Extinction rate of a population with infection, drift and death by crowding

Each site of an infinite chain is empty (0) or holds a particle (1). Strings of adjacent sites change as follows:
1 → 0 at rate 1
10 → 11 and 01 → 11 at rate 0.5 each
01 → 10 at rate 0.25
111 → 101 at rate 0.5
Bound the gap α above the empty state: the supremum of the rates at which the mean particle number decays exponentially from every finite start.

Bounds are rounded outwards (lower ones down, upper ones up). The percentage width comes from the printed bounds.

Let [w] count the occurrences of a pattern w, with * for any site, and let a prime denote the expected rate of change. Empty sites can be eliminated, as in [10] = [1] − [11]. Then
[1]′ = −[11] − 0.5[111]
[11]′ = [1] − 3.25[11] + 1.25[1*1] − 2[111]
[1*1]′ = 1.25[11] − 2.5[1*1] − [111] + 1.25[1**1] − 0.75[1*11] − 0.25[11*1] − [1111]
[111]′ = [11] + [1*1] − 5.75[111] + 0.5[1*11] + 0.75[11*1] − 2[1111]

Lower bounds. These equations need not close. It is enough to find a combination F, at least a multiple of the particle number, with F′ ≤ −γF in every finite configuration; then α ≥ γ.
- F = [1] has F′ = −[11] − 0.5[111]. On the configurations 1, 11, 101, 111, 1001, 1011, 1101, 1111, −F′/F is 0, 0.50, 0, 0.83, 0, 0.33, 0.33, 1.00. In general −F′ = [11] + 0.5[111] ≥ 0, which does not show decay.
- F = 20[1] − 7[11] = 13[1] + 7[01] has F′ = −7[1] + 2.75[11] − 8.75[1*1] + 4[111]. On the configurations 1, 11, 101, 111, 1001, 1011, 1101, 1111, −F′/F is 0.35, 0.34, 0.57, 0.44, 0.35, 0.51, 0.51, 0.50. In general −F′ − 0.34F = 0.015[1] + 0.185[010] + 8.75[101] + 4.565[111] ≥ 0, so α ≥ 0.34.
- F = 50[1] − 20[11] − 9[1*1] + 5[111] = 26[1] + 15[01] + 9[001] + 4[011] has F′ = −20[1] + 8.75[11] + 2.5[1*1] − 4.75[111] − 11.25[1**1] + 9.25[1*11] + 6[11*1] − [1111]. On the configurations 1, 11, 101, 111, 1001, 1011, 1101, 1111, −F′/F is 0.40, 0.39, 0.41, 0.42, 0.51, 0.42, 0.45, 0.42. In general −F′ − 0.39F = 0.025[1] + 1.485[101] + 0.335[111] + 0.475[0010] + 3[0111] + 11.25[1001] + 1.525[1011] + 5.25[1101] ≥ 0, so α ≥ 0.39.

Upper bounds. Ending the process once its particles span more than 3 sites only speeds the decay. The shapes 1, 11, 101, 111 then have the generator G = [[−2,1,0,0], [2,−3.25,0.25,1], [2,0.25,−4.5,1], [0,2,1.5,−4.75]]. The vector f = (35, 44, 30, 33) has −Gf = (26, 32.5, 21, 23.75) ≤ 0.743f, so α ≤ 0.743. Widths 2, 4, 6, 9, 12 with f optimized give 1.08, 0.586, 0.469, 0.426, 0.4172 (the last in 4 s).

An F with F′ ≥ −γF likewise gives α ≤ γ. Linear programs over the patterns up to each length, verified in integers, give:
length | α ≥ | α ≤ | seconds
1 | none | 1.50 | 0.1
2 | 0.344 | 0.750 | 0.2
3 | 0.396 | 0.548 | 0.2
4 | 0.4114 | 0.478 | 0.2
5 | 0.4140 | 0.448 | 0.3
6 | 0.4147 | 0.434 | 0.6
8 | 0.4149 | 0.4208 | 9

So 0.4149 ≤ α ≤ 0.4172, a width of 0.55% of the upper bound. Of the lengths tried, 2 is the first to prove exponential extinction.